Is Seidl's plan optimal for three electrons with a softened Coulomb repulsion?

On a continuous line, the unit cells from x = 0 to 10 have constant densities ρ = A 0.25, B 0.2, C 0.15, D 0.35, E 0.35, F 0.3, G 0.15, H 0.35, J 0.45, K 0.45. Pairs at distance d repel with w = 1/√(d² + 36). V is the least mean repulsion of any plan, a joint distribution of the 3 positions with density ρ.

Bounds on V are rounded outwards (lower ones down, upper ones up), and percentages come from the printed numbers. Numbers after “at least” are rounded down, and those after “within” up, as is the constant κ.

With ∫xρ = 16.95 and ∫x²ρ = 121.30, the mean d² of a pair is at most (121.30 − 287.3/3) ≈ 25.5, which would need a fixed centre of mass. As w is falling and convex in d², V ≥ 0.382.

The running totals of ρ are 0.25, 0.45, 0.6, 0.95, 1.3, 1.6, 1.75, 2.1, 2.55, 3. Seidl's plan puts particles where they reach t, t + 1 and t + 2, for t uniform in (0, 1), moving linearly through
t | positions | repulsion, at the unrounded positions
0 | 0, 4.14, 7.71 | 0.383
0.1 | 0.4, 4.43, 8 | 0.385
0.25 | 1, 4.86, 8.33 | 0.390
0.3 | 1.25, 5, 8.44 | 0.393
0.45 | 2, 5.5, 8.78 | 0.401
0.55 | 2.67, 5.83, 9 | 0.409
0.6 | 3, 6, 9.11 | 0.414
0.75 | 3.43, 7, 9.44 | 0.415
0.95 | 4, 7.57, 9.89 | 0.418
1 | 4.14, 7.71, 10 | 0.418
Integrating over t gives V ≤ 0.40301345. The plan would be optimal if w were convex in d, but w is concave below d ≈ 4.24. The tangent at d = 7.64 stays under w down to 0, and using it on that stretch makes w convex and gives V ≥ 0.38887238. The two differ because neighbours come within 2.29.

A plan on cell centres becomes a continuous one, with the same distances, when all particles slide together across their cells. This one gives V ≤ 0.39967:
probability | cells | d | repulsion, rounded
0.15 | AFJ | 5, 8, 3 | 0.128037 + 0.100000 + 0.149071 = 0.377108
0.1 | AHH | 7, 7, 0 | 0.108465 + 0.108465 + 0.166667 = 0.383597
0.15 | BGJ | 5, 7, 2 | 0.128037 + 0.108465 + 0.158114 = 0.394616
0.05 | BHJ | 6, 7, 1 | 0.117851 + 0.108465 + 0.164399 = 0.390715
0.05 | CFK | 3, 7, 4 | 0.149071 + 0.108465 + 0.138675 = 0.396211
0.1 | CHJ | 5, 6, 1 | 0.128037 + 0.117851 + 0.164399 = 0.410287
0.25 | DEK | 1, 6, 5 | 0.164399 + 0.117851 + 0.128037 = 0.410287
0.1 | DFK | 2, 6, 4 | 0.158114 + 0.117851 + 0.138675 = 0.414640
0.05 | EEK | 0, 5, 5 | 0.166667 + 0.128037 + 0.128037 = 0.422741

For a lower bound, take any plan and round each coordinate up or down at random, independently and without bias, to a mesh of spacing h. That adds a variance of h²/6 on average, so if w″ ≤ κ the repulsion rises by at most κh²/6 for each pair, or κh²/2 in all. Here w″ peaks at d² = 54, and κ = 0.000937 suffices. Whatever the plan, each cell's weight goes equally to its ends, giving node occupations m. So for any potential u on the nodes, the rounded plan costs at least the mesh bound, Σmu + min(repulsion − Σu), minimized over all their configurations. For h = 1, with an optimal u rounded:
x = 0, 1, 2, 3, 4, 5, 6, 7, 8, 9, 10: m = 0.125, 0.225, 0.175, 0.25, 0.35, 0.325, 0.225, 0.25, 0.4, 0.45, 0.225; u = 0, 0.01785, 0.03695, 0.05674, 0.07276, 0.08067, 0.08203, 0.08043, 0.07298, 0.05778, 0.03741
Rounded down, Σmu is 0.178525 and the minimum is 0.219438, with particles at 4, 4 and 10.

Finer meshes, with upper bounds from sliding plans across cells of side h (the best of which stands for V in gap/V), give
h | nodes | mesh bound | κh²/2, rounded up | V ≥ | V ≤ | gap/V | time
1 | 11 | 0.39796 | 0.00047 | 0.39749 | 0.39967 | 0.55% | 0.02 s
1/2 | 21 | 0.39855 | 0.00012 | 0.39843 | 0.39895 | 0.13% | 0.01 s
1/4 | 41 | 0.398680 | 0.000030 | 0.398650 | 0.398788 | 0.035% | 0.02 s
1/8 | 81 | 0.398724 | 0.000008 | 0.398716 | 0.398751 | 0.0088% | 0.08 s
1/16 | 161 | 0.3987344 | 0.0000019 | 0.3987325 | 0.3987409 | 0.0021% | 0.4 s
1/32 | 321 | 0.39873674 | 0.00000046 | 0.39873628 | 0.39873835 | 0.00052% | 2 s

In the finest mesh plan, particles can coincide, and the centre of mass has variance 0.13, against 1.0 in Seidl's. A particle's mean distance to its nearest neighbour, by its cell, is (uncertified)
cell | A | B | C | D | E | F | G | H | J | K
Seidl's plan | 4.00 | 3.67 | 3.25 | 3.45 | 3.54 | 3.27 | 2.77 | 2.71 | 3.40 | 2.59
mesh plan | 5.81 | 5.93 | 3.40 | 1.29 | 0.76 | 2.58 | 2.03 | 0.58 | 2.01 | 4.70

The best of these bounds are 0.39873628 ≤ V ≤ 0.39873835, so Seidl's plan is too high by at least 1.0%. Changing the range in w = 1/√(d² + s), and taking the better of the mesh h = 1/16 and the bounds from Seidl's plan:
s | V ≥ | V ≤ | Seidl's plan | which is
4 | 0.664897 | 0.664951 | 0.664951 | within 0.0082%, but not proved optimal
12.25 | 0.54782 | 0.54785 | 0.54847 | too high by at least 0.11%
90.25 | 0.28208 | 0.28209 | 0.28473 | too high by at least 0.93%
324 | 0.160699 | 0.160700 | 0.161312 | too high by at least 0.38%